A wire network of four cells at flux 1/4 per square

1 1 ·
2 3 ·
3 3 4

Equal digits mark the unit squares of one cell, and thin wires follow the cells' outlines. With f = 1/4 flux quanta per square, bound the lowest eigenvalue λ of (−i d/ds − a)², where a is the vector potential along a wire and junctions are Kirchhoff. In a superconductor, λ sets the Little–Parks shift of Tc.

Bounds are rounded outwards (lower ones down, upper ones up). Percentages come from the printed bounds.

From the picture's lower left corner, the junctions are at A(0, 2), B(1, 2), C(2, 2), D(0, 1), E(2, 1), F(2, 0). A ring of length P whose flux is δ from an integer costs at least (2πδ/P)². Share out each wire's kinetic energy among rings:

cells enclosed | wires | P | flux | level | share | share×level ≥
1 | AB AC BC | 6 | 1/2 | π²/36 | 1/4 | 0.0685
2 | AB AD BD | 4 | 1/4 | π²/64 | 1/3 | 0.0514
3 | BC BD CE DF EF | 8 | 3/4 | π²/256 | 1/4 | 0.0096
4 | EF EF′ | 4 | 1/4 | π²/64 | 1/3 | 0.0514
1, 2, 3 | AC AD CE DF EF | 10 | 3/2 | π²/100 | 5/12 | 0.0411
1, 3, 4 | AB AC BD CE DF EF′ | 14 | 3/2 | π²/196 | 1/3 | 0.0167

No wire's shares may exceed 1 in all, and each wire collects share×level from every ring through it. The phase θ is for later.

wire | cells beside it | ℓ | θ = 2πf∫x dy | share used | cost per probability
AB | 1, 2 | 1 | 0 | 11/12 | 0.0685 + 0.0514 + 0.0167 = 0.1366
AC | 1 | 4 | −π | 1 | 0.0685 + 0.0411 + 0.0167 = 0.1263
AD | 2 | 1 | 0 | 3/4 | 0.0514 + 0.0411 = 0.0925
BC | 1, 3 | 1 | 0 | 1/2 | 0.0685 + 0.0096 = 0.0781
BD | 2, 3 | 2 | −π/2 | 11/12 | 0.0514 + 0.0096 + 0.0167 = 0.0777
CE | 3 | 1 | −π | 1 | 0.0096 + 0.0411 + 0.0167 = 0.0674
DF | 3 | 3 | 0 | 1 | 0.0096 + 0.0411 + 0.0167 = 0.0674
EF | 3, 4 | 1 | −π | 1 | 0.0096 + 0.0514 + 0.0411 = 0.1021
EF′ | 4 | 3 | −3π/2 | 2/3 | 0.0514 + 0.0167 = 0.0681

The cheapest wire bounds the whole, so λ ≥ 0.0674, set by CE and DF. From above, London's trial state has constant modulus. If its phase winds (1, 0, 1, 0) times around the cells, its loop currents 2πj obey Kirchhoff's equations, with lengths as resistances and winding − flux as the source:

6j₁ − j₂ − j₃ = 1 − 1/2
−j₁ + 4j₂ − 2j₃ = −1/4
−j₁ − 2j₂ + 8j₃ − j₄ = 1 − 3/4
−j₃ + 4j₄ = −1/4

Thus j = (3, −1, 1, −2)/36, and Σj×(right side) = 5/72. Times 4π², over the total length 17, this gives λ ≤ 0.1613. The windings (0, 0, 1, 0) give the next-lowest value, 0.2030.

Solving on each wire gives an exact count. The levels below k² number Σ⌊kℓ/π⌋ plus the negative pivots of the Hermitian matrix with diagonal Σ cot kℓ and off-diagonals −Σexp(iθ)/sin kℓ.

Here every kℓ is below π, so only the pivots count.

k | pivots, A to F | count
0.3715 | 5.22, 4.77, 3.99, 1.67, 3.58, 0.0022 | 0
0.3716 | 5.22, 4.77, 3.99, 1.66, 3.58, −2.8×10⁻⁵ | 1

The count gives 0.138012 ≤ λ ≤ 0.138087. The rings reach 49% of that upper bound, and London's exceeds it by 17%.

The three methods at this and other fields:

flux f | rings' bound, best shares | λ | London's bound | windings
1/12 | 0.0401 | 0.0681 to 0.0682 | 0.0700 | (0, 0, 0, 0)
1/6 | 0.0566 | 0.108 to 0.109 | 0.118 | (0, 0, 1, 0)
1/4 | 0.0712 | 0.138012 to 0.138087 | 0.162 | (1, 0, 1, 0)
1/3 | 0.0516 | 0.147 to 0.148 | 0.167 | (1, 0, 1, 0)
5/12 | 0.0510 | 0.191 to 0.192 | 0.279 | (1, 0, 2, 0)
1/2 | 0.0990 | 0.173 to 0.174 | 0.300 | (1, 0, 2, 0)